Ground-state phase diagram of the 4-state Potts model on the checkerboard lattice

The infinite checkerboard lattice consists of the integer points (x, y) with x + y odd, with metric R² = x² + y². Only symmetries that also keep the grid of points with x and y both even count. Each site has one of 4 colours s, and H = Σ J δ(sᵢ, sⱼ), counting each pair once, with couplings labelled by symmetry class.

class | R² | example | pairs per site
1 | 2 | (1,0) to (0,1) | 2
2 | 4 | (−1,0) to (1,0) | 1
5 | 16 | (−3,0) to (1,0) | 1

Bound the ground-state energy per site, E₀, for all real J₁, J₂ and J₅.

With spatial averages P = ⟨δ(sᵢ, sⱼ)⟩, the energy per site is E = 2J₁P₁ + J₂P₂ + J₅P₅. An inequality that holds in every state of a small cluster can be averaged over all the cluster's symmetry images. That makes it a linear constraint on these moments in any configuration, periodic or not. Below, a, b, c, … are the values on a cluster's sites, in order, and brackets give the classes of their pairs.

On the right triangle a (−1,0), b (1,0), c (0,1) [ac, bc in class 1; ab in 2], weights 1, 1, −1 give ⟨Σ N²⟩ = 3 − 4P₁ + 2P₂ ≥ 1, or L₁ = 1 − 2P₁ + P₂ ≥ 0. Here N is the total weight of the sites of one colour, and 4 integers with a given sum have the least Σ N² when as equal as possible.
On the straight row a (−1,0), b (1,0), c (3,0) [ab, bc in 2; ac in 5], weights 1, −1, 1 give ⟨Σ N²⟩ = 3 − 4P₂ + 2P₅ ≥ 1, or L₂ = 1 − 2P₂ + P₅ ≥ 0.

These, with the obvious P₁ ≥ 0, P₂ ≥ 0, P₅ ≥ 0 and 1 − P₅ ≥ 0, enclose a polytope with 8 vertices. As E is linear, its least value at a vertex bounds E₀ from below.

vertex | k with Lₖ = 0 | P₁ | P₂ | P₅ | E
I | 1, 2 | 1 | 1 | 1 | 2J₁ + J₂ + J₅
II | 2 | 0 | 1 | 1 | J₂ + J₅
III | 1 | 1/2 | 0 | 1 | J₁ + J₅
IV | – | 0 | 0 | 1 | J₅
V | 1 | 1/2 | 0 | 0 | J₁
VI | 1, 2 | 3/4 | 1/2 | 0 | (3J₁ + J₂)/2
VII | 2 | 0 | 1/2 | 0 | J₂/2
VIII | – | 0 | 0 | 0 | 0

Periodic structures realize these:
I: colour 1 everywhere.
II: colour 1 where x ≡ 1 mod 2; otherwise colour 2 (2-site cell).
III: colour 1 where x − y ≡ 1 mod 4; otherwise colour 2 (4-site √2×√2 cell).
IV: colour 1 at (1,2); colour 2 at (1,0); colour 3 at (0,1); otherwise colour 4, with periods (2,2), (2,−2) (4-site √2×√2 cell).
V: colour 1 where x − y ≡ 0 mod 3; colour 2 for 2; otherwise colour 3 (6-site cell).
VI: colour 1 where x − y ≡ 1, 3 mod 8; otherwise colour 2 (8-site cell).
VII: colour 1 at (0,1), (0,3); colour 2 at (1,0), (1,2); colour 3 at (3,0), (1,4); otherwise colour 4, with periods (2,2), (4,−4) (8-site cell).
VIII: colour 1 where 3x + y ≡ 1 mod 8; colour 2 for 7; colour 3 for 3; otherwise colour 4 (8-site cell).

As all 8 are realized, the bound is always exact. A realized vertex is a ground state wherever no adjacent vertex (in brackets) is lower, for example:
II: J₁ ≥ 0 (I), J₂ ≤ 0 (IV), J₂ + 2J₅ ≤ 0 (VII).
III: J₁ + J₂ ≥ 0 (I), J₁ ≤ 0 (IV), J₅ ≤ 0 (V).
IV: J₂ ≥ 0 (II), J₁ ≥ 0 (III), J₅ ≤ 0 (VIII).
V: J₅ ≥ 0 (III), J₁ + J₂ ≥ 0 (VI), J₁ ≤ 0 (VIII).
VI: J₁ + J₂ + 2J₅ ≥ 0 (I), J₁ + J₂ ≤ 0 (V), J₁ ≤ 0 (VII).
VII: J₂ + 2J₅ ≥ 0 (II), J₁ ≥ 0 (VI), J₂ ≤ 0 (VIII).
VIII: J₅ ≥ 0 (IV), J₁ ≥ 0 (V), J₂ ≥ 0 (VII).

The last table starts from the box in which each moment has its own range, and admits the Lₖ by cluster size. It counts the region's vertices and those that a structure realizes. The searches whose results were kept took under 0.01 s, with candidate clusters and inequalities already listed.

inequalities | vertices | realized | relative volume
none | 8 | 4 | 1.92
up to 3 sites | 8 | 8 | 1.00